# A lower bound from sets of anticommuting Pauli strings: 2 electrons in 3 orbitals of the benzenium ion

The benzenium ion (C₆H₇⁺, SMILES C1=C[CH+]C=CC1, with its heavy atoms numbered from the left). Bond lengths in Å: C2–C3, C3–C4 1.40; C3–H9 1.08. We keep 2 electrons in 3 localized RHF/6-31G orbitals, and freeze the other 40. Filled in the mean field: 1 = σ(C3–H9). Empty: 2 = σ*(C3–H9), 3 = π*(C2–C3–C4). Only the repulsion integrals that round to at least 20 millihartree in size are kept, and the mean field of the others is included in h.

H = Σ h_pq E_pq + ½ Σ (pq|rs) (E_pq E_rs − δ_qr E_ps), where E_pq = a†_p↑ a_q↑ + a†_p↓ a_q↓. It is defined by these rounded integrals, in units of 10 millihartree, with h_pq = h_qp and (pq|rs) = (qp|rs) = (rs|pq). Any others are zero.
h11 = −161, h22 = −70, h33 = −83
(11|11) = 70, (11|22) = 65, (11|33) = 45, (22|22) = 66, (22|33) = 43, (33|33) = 49
(12|12) = 16, (13|13) = 3, (23|23) = 2
(22|12) = −2, (33|12) = 10
(13|23) = 3

Proved bounds are rounded outwards, and the gaps between them come from the printed numbers. Means, estimates and other approximate numbers below are rounded one at a time, so a list of them can miss its exact total in the last digit, and one that shows as zero may just be small. The bounds and gains that are used to compare choices come from unrounded coefficients, so a proof with rounded ones can differ from them. Choices that are combined are tuned again together, so their gains do not simply add.

The aim is to bound the lowest energy E with one up and one down electron from below, mainly by using which terms of H anticommute.

## Pauli strings

Give each spin orbital a qubit, and write a string as its 3 up qubits, a dot and its 3 down qubits. The Jordan–Wigner mapping turns an occupation into (1 − Z)/2, and a hop a†_p a_q + a†_q a_p into (XZ…ZX + YZ…ZY)/2, running from p to q. With fixed numbers of up and down electrons, exchanging X and Y in a half that has an even number of each, as all of ours do, leaves a string's mean unchanged, and so does exchanging the two halves, in a ground state that is even or odd under reversing all spins. So we may add up the coefficients of such equivalent strings, and later use whichever of them is convenient. Then E is the mean, in that ground state, of
−125.25 + 25.5 ZII·III − 62 IZI·III − 27 IIZ·III + 24.5 ZZI·III + 21 ZIZ·III + 17.5 ZII·ZII + 32.5 ZII·IZI + 22.5 ZII·IIZ + 20.5 IZZ·III + 16.5 IZI·IZI + 21.5 IZI·IIZ + 12.25 IIZ·IIZ + 15 XXI·III − 7 XXZ·III + 2 XXI·IZI − 10 XXI·IIZ + 16 XXI·XXI + 3 XZX·XZX + 6 XZX·IXX + 2 IXX·IXX

Each string P has P² = 1, so 1 ± P = (1 ± P)²/2 is a square. Bounding every string by itself gives E ≥ −125.25 − 364.25 = −489.5.

## A trial state

H is small enough to diagonalize numerically, so we use the ground state and its energy to choose a short trial state, allowing up to nine configurations and 36 determinants in all. For an upper bound, mix these configurations, where |200⟩ means a†_1↑ a†_1↓ acting on the vacuum, and so on:
φ1 = |200⟩
φ2 = |020⟩
The determinant |200⟩ has the energy −2·161 + 70 = −252. By the Slater–Condon rules, the lower triangle of ⟨φi|H + 252|φj⟩ is
φ1: 0
φ2: 16, 178
Take ψ = 10 φ1 − φ2. Then ⟨ψ|H + 252|ψ⟩ = −142 and ⟨ψ|ψ⟩ = 101, so E ≤ −252 − 142/101 ≤ −253.40.

## Using the numbers of electrons

A term c P wastes |c| + c ⟨P⟩, which we work out, like the later slacks and sums of squares, from unrounded means. In ψ, the strings with only Z waste about 178.3, because they can't all take their best signs at once, and the others waste 57.8. But the numbers of electrons are fixed, so
M↑ = −1 + ZII·III + IZI·III + IIZ·III
is zero. So we can add ½ (M B + B M) for any B, which is the product M B without the pairs of strings that anticommute. Each string in B adds its coefficient to all its products with a single Z, so it can reduce several of them at once. We can also subtract a product (1 ± P)(1 ± P′) of commuting strings, which is a square, and wastes little if one factor nearly vanishes in ψ. We let B have a constant, each single Z and each hop with a nonzero (pq|rr), and allow every product in which P and P′ are single Z, or are ZZ that share a Z. We expect good multiples to cancel the strings whose signs are wrong for ψ, and to leave large ones with the right sign, as the next step will need those. To find the multiples, we don't use ψ, but look ahead, and tune them for a high bound together with sets of anticommuting strings of any size, with a small penalty on the products. We keep those multiples throughout, though others may suit single strings or pairs better. With multiples that were tuned numerically, together with anticommuting sets, adding
M↑ (−17.75 + 20.75 ZII·III − 15.75 IZI·III − 4.75 IIZ·III − 16 III·ZII − 16.5 III·IZI − 6.5 III·IIZ + 7 XXI·III)
and subtracting
1.5(1 + ZII·III)(1 + III·ZII) + 5.75(1 − IIZ·III)(1 − III·IIZ)
leaves the constant −114.5 and these strings.

| string | coefficient | mean in ψ |
| --- | --- | --- |
| IZI·III | −47.5 | 0.98 |
| IIZ·III | −22 | 1.00 |
| ZZI·III | 29.5 | −1.00 |
| ZIZ·III | 37 | −0.98 |
| IZI·IIZ | −1.5 | 0.98 |
| XXI·III | 8 | 0.00 |
| XXI·IZI | 2 | 0.00 |
| XXI·IIZ | −10 | 0.00 |
| XXI·XXI | 16 | −0.20 |
| XZX·XZX | 3 | 0.00 |
| XZX·IXX | 6 | 0.00 |
| IXX·IXX | 2 | 0.00 |

The products waste about 0.1. Now the strings with only Z waste about 1.7 and the others 43.8, and bounding each by itself gives E ≥ −114.5 − 184.5 = −299.

## Pairs of anticommuting strings

Two strings anticommute when the number of places at which they have different letters, neither of them I, is odd. If all the strings in A = Σ c P anticommute with each other, their cross terms cancel and A² = Σ c². So for any r ≥ √(Σ c²), r + A ≥ (r + A)²/2r ≥ 0, and the whole set costs r in place of Σ |c|. We take r to be that root, rounded up. A small term x that joins a large term z then adds only about x²/2z. So we expect a string whose mean is small to do best with a partner that is large and already has the right sign. A large string can be divided among several sets, and it is best divided in proportion to the sizes of its partners.

Searching numerically through the 43 inequivalent pairs for the best bound, and then dropping any that add little, gives these.

| set | r | slack in ψ |
| --- | --- | --- |
| 18.8 ZIZ·III + 8 XXI·III | 20.44 | 2.01 |
| 4.7 ZIZ·III + 2 XXI·IZI | 5.11 | 0.50 |
| −23.5 IZI·III − 10 XXI·IIZ | 25.54 | 2.51 |
| −24 IZI·III + 10.2 XXI·XXI | 26.08 | 0.54 |
| 13.5 ZIZ·III + 5.8 XXI·XXI | 14.7 | 0.32 |
| 9.8 ZZI·III + 3 XZX·XZX | 10.25 | 0.45 |
| 19.7 ZZI·III + 6 XZX·IXX | 20.6 | 0.90 |
| −22 IIZ·III + 2 IXX·IYY | 22.1 | 0.10 |

That leaves, outside any set,
−1.5 IZI·IIZ
whose sizes add up to 1.5, with a slack of about 0.03 in ψ.
Hence E ≥ −114.5 − 20.44 − 5.11 − 25.54 − 26.08 − 14.7 − 10.25 − 20.6 − 22.1 − 1.5 = −260.82.

## Larger sets

The same square shows that the means of anticommuting strings obey the uncertainty relation Σ ⟨P⟩² ≤ 1. The bound above, with its best shares, would be reached if each string had the mean −c/r of its set, or ±1 outside any set. A larger set can help only if those means break the relation. Repeat the numerical search, with sets of any size. Its result includes four larger sets. The table has the three with the largest r, and for comparison four random sets, cut to their three largest strings. The last column is what each would add alone to the pairs' bound (computed, not proved).

| source | strings | means that reach the bound | their sum of squares | the same sum in ψ | gain |
| --- | --- | --- | --- | --- | --- |
| the search | ZIZ·III, XXI·IZI, XXI·XXI, IYY·YZY, IXX·IYY | −0.92, −0.39, −0.39, −0.29, −0.09 | 1.25 | 1.00 | 1.2 |
| the search | ZZI·III, XZX·XZX, XZX·IXX, IXX·YZY, IXX·IYY | −0.96, −0.29, −0.29, −0.29, −0.09 | 1.18 | 1.00 | 0.9 |
| the search | IZI·III, XXI·IIZ, IXX·XZX, IXX·IXX | 0.92, 0.39, −0.29, −0.09 | 1.09 | 0.96 | 0.7 |
| random | IZI·III, XXI·III, IYY·XZX | 0.92, −0.39, −0.29 | 1.09 | 0.96 | 0.5 |
| random | IZI·III, XXI·XXI, IYY·YZY | 0.92, −0.39, −0.29 | 1.09 | 1.00 | 0.6 |
| random | XXI·III, IZI·XXI, XZX·XZX | −0.39, −0.39, −0.29 | 0.39 | 0.00 | 0.0 |
| random | XXI·IZI, IIZ·XXI, XZX·YZY | −0.39, 0.39, −0.29 | 0.39 | 0.00 | 0.0 |

In full, that search gives these sets.

| set | r | slack in ψ |
| --- | --- | --- |
| −26.4 IZI·III − 10 XXI·IIZ + 1.1 IXX·XZX + 0.5 IXX·IXX | 28.26 | 2.38 |
| 29.5 ZZI·III + 3 XZX·XZX + 1.2 XZX·IXX + 1.2 IXX·YZY + 0.5 IXX·IYY | 29.71 | 0.21 |
| 37 ZIZ·III + 2 XXI·IZI + 16 XXI·XXI + 1.6 IYY·YZY + 0.6 IXX·IYY | 40.4 | 0.96 |
| −21.1 IZI·III + 8 XXI·III + 0.9 IYY·XZX + 0.4 IYY·IXX | 22.59 | 1.91 |

That leaves, outside any set,
−22 IIZ·III − 1.5 IZI·IIZ
whose sizes add up to 23.5, with a slack of about 0.03 in ψ.
Hence E ≥ −114.5 − 28.26 − 29.71 − 40.4 − 22.59 − 23.5 = −258.96.

## Result

So −258.96 ≤ E ≤ −253.40 is proved for this Hamiltonian. The window is 5.56 wide (about 56 millihartree). Diagonalizing in floating point gives E ≈ −253.48, which isn't part of the proof.

# The same method for 2 electrons in 3 orbitals of the benzenium ion with its C3–H9 bond stretched to 1.55 Å

The benzenium ion (C₆H₇⁺, SMILES C1=C[CH+]C=CC1, with its heavy atoms numbered from the left), with its C3–H9 bond stretched from 1.08 to 1.55 Å. Bond lengths in Å: C2–C3, C3–C4 1.40. We keep 2 electrons in 3 localized RHF/6-31G orbitals, and freeze the other 40. Filled in the mean field: 1 = σ(C3–H9). Empty: 2 = σ*(C3–H9), 3 = π*(C2–C3–C4).

H = Σ h_pq E_pq + ½ Σ (pq|rs) (E_pq E_rs − δ_qr E_ps), where E_pq = a†_p↑ a_q↑ + a†_p↓ a_q↓. It is defined by these rounded integrals, in units of 10 millihartree, with h_pq = h_qp and (pq|rs) = (qp|rs) = (rs|pq). Any others are zero.
h11 = −131, h22 = −85, h33 = −74, h12 = −3
(11|11) = 57, (11|22) = 55, (11|33) = 40, (22|22) = 58, (22|33) = 39, (33|33) = 50
(12|12) = 16, (13|13) = 3, (23|23) = 2
(11|12) = 3, (22|12) = −2, (33|12) = 12
(13|23) = 2

The aim is to bound the lowest energy E with one up and one down electron from below, mainly by using which terms of H anticommute.

## Pauli strings

Give each spin orbital a qubit, and write a string as its 3 up qubits, a dot and its 3 down qubits. With fixed numbers of up and down electrons, exchanging X and Y in a half that has an even number of each, as all of ours do, leaves a string's mean unchanged, and so does exchanging the two halves, in a ground state that is even or odd under reversing all spins. So we may add up the coefficients of such equivalent strings, and later use whichever of them is convenient. Then E is the mean, in that ground state, of
−125.25 + 17 ZII·III − 29 IZI·III − 27.5 IIZ·III + 19.5 ZZI·III + 18.5 ZIZ·III + 14.25 ZII·ZII + 27.5 ZII·IZI + 20 ZII·IIZ + 18.5 IZZ·III + 14.5 IZI·IZI + 19.5 IZI·IIZ + 12.5 IIZ·IIZ + 17 XXI·III − 10 XXZ·III − 3 XXI·ZII + 2 XXI·IZI − 12 XXI·IIZ + 16 XXI·XXI + 3 XZX·XZX + 4 XZX·IXX + 2 IXX·IXX

Bounding every string by itself gives E ≥ −125.25 − 307.25 = −432.5.

## A trial state

H is small enough to diagonalize numerically, so we use the ground state and its energy to choose a short trial state, allowing up to nine configurations and 36 determinants in all. For an upper bound, mix these configurations, where |200⟩ means a†_1↑ a†_1↓ acting on the vacuum, and so on:
φ1 = |200⟩
φ2 = |020⟩
The determinant |200⟩ has the energy −2·131 + 57 = −205. By the Slater–Condon rules, the lower triangle of ⟨φi|H + 205|φj⟩ is
φ1: 0
φ2: 16, 93
Take ψ = 20 φ1 − 3 φ2. Then ⟨ψ|H + 205|ψ⟩ = −1083 and ⟨ψ|ψ⟩ = 409, so E ≤ −205 − 1083/409 ≤ −207.64.

## Using the numbers of electrons

A term c P wastes |c| + c ⟨P⟩, which we work out, like the later slacks and sums of squares, from unrounded means. In ψ, the strings with only Z waste about 160.5, because they can't all take their best signs at once, and the others waste 64.3. But the numbers of electrons are fixed, so
M↑ = −1 + ZII·III + IZI·III + IIZ·III
is zero. So we can add ½ (M B + B M) for any B, which is the product M B without the pairs of strings that anticommute. With multiples that were tuned numerically, together with anticommuting sets, adding
M↑ (−25.5 + 2 ZII·III − 2 IZI·III − 16.5 IIZ·III − 13 III·ZII − 14.5 III·IZI − 7 III·IIZ + 10 XXI·III + 7 III·XXI)
and subtracting
1.25(1 + ZII·III)(1 + III·ZII) + 5.5(1 − IIZ·III)(1 − III·IIZ)
leaves the constant −123 and these strings.

| string | coefficient | mean in ψ |
| --- | --- | --- |
| IZI·III | −38 | 0.96 |
| IIZ·III | −18.5 | 1.00 |
| ZZI·III | 19.5 | −1.00 |
| ZIZ·III | 4 | −0.96 |
| IZI·IIZ | −2 | 0.96 |
| XXI·ZII | 4 | 0.00 |
| XXI·IZI | 9 | 0.00 |
| XXI·IIZ | −5 | 0.00 |
| XXI·XXI | 16 | −0.29 |
| XZX·XZX | 3 | 0.00 |
| XZX·IXX | 4 | 0.00 |
| IXX·IXX | 2 | 0.00 |

The products waste about 0.1. Now the strings with only Z waste about 1.9 and the others 38.3, and bounding each by itself gives E ≥ −123 − 125 = −248.

## Pairs of anticommuting strings

Searching numerically through the 44 inequivalent pairs for the best bound, and then dropping any that add little, gives these.

| set | r | slack in ψ |
| --- | --- | --- |
| 4 ZIZ·III + 4 XXI·ZII | 5.66 | 1.84 |
| −10 IZI·III + 7.5 XXI·IZI | 12.5 | 2.94 |
| −2 IZI·IIZ + 1.5 XXI·IZI | 2.5 | 0.59 |
| −6.7 IZI·III − 5 XXI·IIZ | 8.37 | 1.96 |
| −21.3 IZI·III + 16 XXI·XXI | 26.65 | 1.59 |
| 8.4 ZZI·III + 3 XZX·XZX | 8.92 | 0.52 |
| 11.1 ZZI·III + 4 XZX·IXX | 11.8 | 0.70 |
| −18.5 IIZ·III + 2 IXX·IYY | 18.61 | 0.11 |

Hence E ≥ −123 − 5.66 − 12.5 − 2.5 − 8.37 − 26.65 − 8.92 − 11.8 − 18.61 = −218.01.

## Larger sets

Repeat the numerical search, with sets of any size. Its result includes five larger sets. The table has the three with the largest r, and for comparison four random sets, cut to their three largest strings. The last column is what each would add alone to the pairs' bound (computed, not proved).

| source | strings | means that reach the bound | their sum of squares | the same sum in ψ | gain |
| --- | --- | --- | --- | --- | --- |
| the search | IZI·III, XXI·IZI, XXI·XXI, IYY·YZY, IXX·IYY | 0.80, −0.60, −0.60, −0.34, −0.11 | 1.49 | 1.00 | 4.3 |
| the search | ZZI·III, XZX·XZX, XZX·IXX, IXX·YZY, IXX·IYY | −0.94, −0.34, −0.34, −0.34, −0.11 | 1.24 | 1.00 | 0.8 |
| the search | IZI·III, XXI·IIZ, IXX·XZX, IXX·IXX | 0.80, 0.60, −0.34, −0.11 | 1.13 | 0.91 | 0.4 |
| random | IZI·III, XXI·ZII, XXI·XXI | 0.80, −0.71, −0.60 | 1.50 | 1.00 | 1.4 |
| random | IIZ·III, XZX·IXX, IXX·YZY | 0.99, −0.34, −0.34 | 1.22 | 1.00 | 0.5 |
| random | XXI·ZII, IIZ·XXI, YZY·YZY | −0.71, 0.60, −0.34 | 0.97 | 0.00 | 0.0 |
| random | XXI·IZI, IIZ·XXI, XZX·YZY | −0.60, 0.60, −0.34 | 0.83 | 0.00 | 0.0 |

In full, that search gives these sets.

| set | r | slack in ψ |
| --- | --- | --- |
| −2 IZI·IIZ + 1.3 XXI·ZII + XXI·XXI + 0.4 YZY·XZX + 0.1 XZX·IXX | 2.62 | 0.41 |
| −9.2 IZI·III − 5 XXI·IIZ + 0.5 IXX·XZX + 0.3 IXX·IXX | 10.49 | 1.69 |
| 19.5 ZZI·III + 2.6 XZX·XZX + 0.9 XZX·IXX + 0.9 IXX·YZY + 0.6 IXX·IYY | 19.73 | 0.23 |
| −28.8 IZI·III + 9 XXI·IZI + 12.9 XXI·XXI + 1.4 IYY·YZY + 0.9 IXX·IYY | 32.86 | 1.54 |
| 4 ZIZ·III + 2.7 XXI·ZII + 2.1 XXI·XXI + 0.2 IXX·XZX + 0.2 IYY·IXX | 5.28 | 0.84 |

That leaves, outside any set,
−18.5 IIZ·III
whose sizes add up to 18.5, with a slack of about 0.00 in ψ.
Hence E ≥ −123 − 2.62 − 10.49 − 19.73 − 32.86 − 5.28 − 18.5 = −212.48.

## Result

So −212.48 ≤ E ≤ −207.64 is proved for this Hamiltonian. The window is 4.84 wide (about 48 millihartree). Diagonalizing in floating point gives E ≈ −207.76, which isn't part of the proof.

# The same method for 2 electrons in 3 orbitals of the benzenium ion with its C3–H9 bond stretched to 2.75 Å

The benzenium ion (C₆H₇⁺, SMILES C1=C[CH+]C=CC1, with its heavy atoms numbered from the left), with its C3–H9 bond stretched from 1.08 to 2.75 Å. Bond lengths in Å: C2–C3, C3–C4 1.40. We keep 2 electrons in 3 localized RHF/6-31G orbitals, and freeze the other 40. Filled in the mean field: 1 = σ(C3–H9). Empty: 2 = σ*(C3–H9), 3 = π*(C2–C3–C4).

H = Σ h_pq E_pq + ½ Σ (pq|rs) (E_pq E_rs − δ_qr E_ps), where E_pq = a†_p↑ a_q↑ + a†_p↓ a_q↓. It is defined by these rounded integrals, in units of 10 millihartree, with h_pq = h_qp and (pq|rs) = (qp|rs) = (rs|pq). Any others are zero.
h11 = −100, h22 = −85, h33 = −66, h12 = −6
(11|11) = 44, (11|22) = 42, (11|33) = 36, (22|22) = 47, (22|33) = 31, (33|33) = 50
(12|12) = 18, (13|13) = 3, (23|23) = 2
(11|12) = 6, (22|12) = −4, (33|12) = 15
(13|23) = 2

The aim is to bound the lowest energy E with one up and one down electron from below, mainly by using which terms of H anticommute.

## Pauli strings

Give each spin orbital a qubit, and write a string as its 3 up qubits, a dot and its 3 down qubits. With fixed numbers of up and down electrons, exchanging X and Y in a half that has an even number of each, as all of ours do, leaves a string's mean unchanged, and so does exchanging the two halves, in a ground state that is even or odd under reversing all spins. So we may add up the coefficients of such equivalent strings, and later use whichever of them is convenient. Then E is the mean, in that ground state, of
−118.25 + 10.5 ZII·III − 1.5 IZI·III − 23.5 IIZ·III + 12 ZZI·III + 16.5 ZIZ·III + 11 ZII·ZII + 21 ZII·IZI + 18 ZII·IIZ + 14.5 IZZ·III + 11.75 IZI·IZI + 15.5 IZI·IIZ + 12.5 IIZ·IIZ + 18 XXI·III − 13 XXZ·III − 6 XXI·ZII + 4 XXI·IZI − 15 XXI·IIZ + 18 XXI·XXI + 3 XZX·XZX + 4 XZX·IXX + 2 IXX·IXX

Bounding every string by itself gives E ≥ −118.25 − 251.25 = −369.5.

## A trial state

H is small enough to diagonalize numerically, so we use the ground state and its energy to choose a short trial state, allowing up to nine configurations and 36 determinants in all. For an upper bound, mix these configurations, where |↑↓0⟩ means a†_1↑ a†_2↓ acting on the vacuum, and so on:
φ1 = |200⟩
φ2 = |020⟩
φ3 = |↑↓0⟩ − |↓↑0⟩
The determinant |200⟩ has the energy −2·100 + 44 = −156. By the Slater–Condon rules, the lower triangle of ⟨φi|H + 156|φj⟩ is
φ1: 0
φ2: 18, 33
φ3: 0, −20, 62
Take ψ = 10 φ1 − 5 φ2 − φ3. Then ⟨ψ|H + 156|ψ⟩ = −1113 and ⟨ψ|ψ⟩ = 127, so E ≤ −156 − 1113/127 ≤ −164.76.

## Using the numbers of electrons

A term c P wastes |c| + c ⟨P⟩, which we work out, like the later slacks and sums of squares, from unrounded means. In ψ, the strings with only Z waste about 137.2, and the others waste 67.5. But the numbers of electrons are fixed, so
M↑ = −1 + ZII·III + IZI·III + IIZ·III
is zero. So we can add ½ (M B + B M) for any B, which is the product M B without the pairs of strings that anticommute. With multiples that were tuned numerically, together with anticommuting sets, adding
M↑ (−18 − ZII·III + IZI·III − 15.5 IIZ·III − 9.25 III·ZII − 11.75 III·IZI − 8.75 III·IIZ + 12.75 XXI·III + 5.5 III·XXI)
and subtracting
1.5(1 + ZII·III)(1 + III·ZII) + 3.75(1 − IIZ·III)(1 − III·IIZ)
leaves the constant −121 and these strings.

| string | coefficient | mean in ψ |
| --- | --- | --- |
| ZII·III | −0.25 | −0.59 |
| IZI·III | −8.75 | 0.59 |
| IIZ·III | −9.75 | 1.00 |
| ZZI·III | 12 | −1.00 |
| ZII·ZII | 0.25 | 0.97 |
| IZI·IIZ | −5 | 0.59 |
| XXI·III | −0.25 | −0.08 |
| XXZ·III | −0.25 | −0.08 |
| XXI·ZII | −0.5 | 0.24 |
| XXI·IZI | 9.5 | −0.24 |
| XXI·IIZ | −9.5 | −0.08 |
| XXI·XXI | 18 | −0.77 |
| XZX·XZX | 3 | 0.00 |
| XZX·IXX | 4 | 0.00 |
| IXX·IXX | 2 | 0.00 |

The products waste about 1.2. Now the strings with only Z waste about 6.5 and the others 31.5, and bounding each by itself gives E ≥ −121 − 83 = −204.

## Pairs of anticommuting strings

Searching numerically through the 66 inequivalent pairs for the best bound, and then dropping any that add little, gives these.

| set | r | slack in ψ |
| --- | --- | --- |
| 9.5 XXI·IZI − 9.5 IIZ·XXI | 13.44 | 11.94 |
| −8.75 IZI·III + 11.1 XXI·XXI | 14.14 | 0.41 |
| −5 IZI·IIZ + 6.3 XXI·XXI | 8.05 | 0.24 |
| −0.5 XXI·ZII + 0.6 XXI·XXI | 0.79 | 0.21 |
| 7.2 ZZI·III + 3 XZX·XZX | 7.8 | 0.60 |
| −9.75 IIZ·III + 4 XZX·IXX | 10.54 | 0.79 |
| 4.8 ZZI·III + 2 IXX·IYY | 5.2 | 0.40 |

That leaves, outside any set,
−0.25 ZII·III + 0.25 ZII·ZII − 0.25 XXI·III − 0.25 XXZ·III
whose sizes add up to 1, with a slack of about 1.43 in ψ.
Hence E ≥ −121 − 13.44 − 14.14 − 8.05 − 0.79 − 7.8 − 10.54 − 5.2 − 1 = −181.96.

## Larger sets

Repeat the numerical search, with sets of any size. Its result includes four larger sets. The table has the three with the largest r, and for comparison four random sets, cut to their three largest strings. The last column is what each would add alone to the pairs' bound (computed, not proved).

| source | strings | means that reach the bound | their sum of squares | the same sum in ψ | gain |
| --- | --- | --- | --- | --- | --- |
| the search | IZI·III, XXI·IZI, XXI·XXI, IYY·YZY, IXX·IYY | 0.62, −0.71, −0.78, −0.38, −0.38 | 1.79 | 1.00 | 3.1 |
| the search | ZZI·III, XZX·XZX, XZX·IXX, IXX·YZY, IXX·IYY | −0.92, −0.38, −0.38, −0.38, −0.38 | 1.44 | 1.00 | 1.0 |
| the search | IZI·IIZ, XXI·IIZ, YZY·XZX, YZY·IXX | 0.62, 0.71, −0.38, −0.38 | 1.18 | 0.35 | 0.1 |
| random | IZI·III, XXI·XXI, IXX·XZX | 0.62, −0.78, −0.38 | 1.14 | 0.94 | 0.5 |
| random | IZI·IIZ, XXI·IZI, XXI·XXI | 0.62, −0.71, −0.78 | 1.50 | 1.00 | 1.6 |
| random | IZI·IIZ, XXI·XXI, XZX·IXX | 0.62, −0.78, −0.38 | 1.14 | 0.94 | 0.3 |
| random | IIZ·XXI, XZX·IXX, IXX·YZY | 0.71, −0.38, −0.38 | 0.79 | 0.01 | 0.0 |

In full, that search gives these sets.

| set | r | slack in ψ |
| --- | --- | --- |
| −0.25 ZII·III − 0.25 XXI·III | 0.36 | 0.53 |
| −0.5 IZI·IIZ − 0.5 XXI·ZII + XXI·XXI + 0.1 YZY·XZX + 0.1 XZX·IXX | 1.24 | 0.05 |
| −4.5 IZI·IIZ − 9.5 XXI·IIZ + 1.3 YZY·XZX + 0.7 YZY·IXX | 10.62 | 8.71 |
| 12 ZZI·III + 1.6 XZX·XZX + 0.8 XZX·IXX + 0.8 IXX·YZY + 0.7 IXX·IYY | 12.18 | 0.18 |
| −8.75 IZI·III + 9.5 XXI·IZI + 17 XXI·XXI + 1.6 IYY·YZY + 1.3 IXX·IYY | 21.45 | 0.92 |

That leaves, outside any set,
−9.75 IIZ·III + 0.25 ZII·ZII − 0.25 XXZ·III
whose sizes add up to 10.25, with a slack of about 0.76 in ψ.
Hence E ≥ −121 − 0.36 − 1.24 − 10.62 − 12.18 − 21.45 − 10.25 = −177.1.

## Result

So −177.10 ≤ E ≤ −164.76 is proved for this Hamiltonian. The window is 12.34 wide (about 123 millihartree). Diagonalizing in floating point gives E ≈ −164.83, which isn't part of the proof.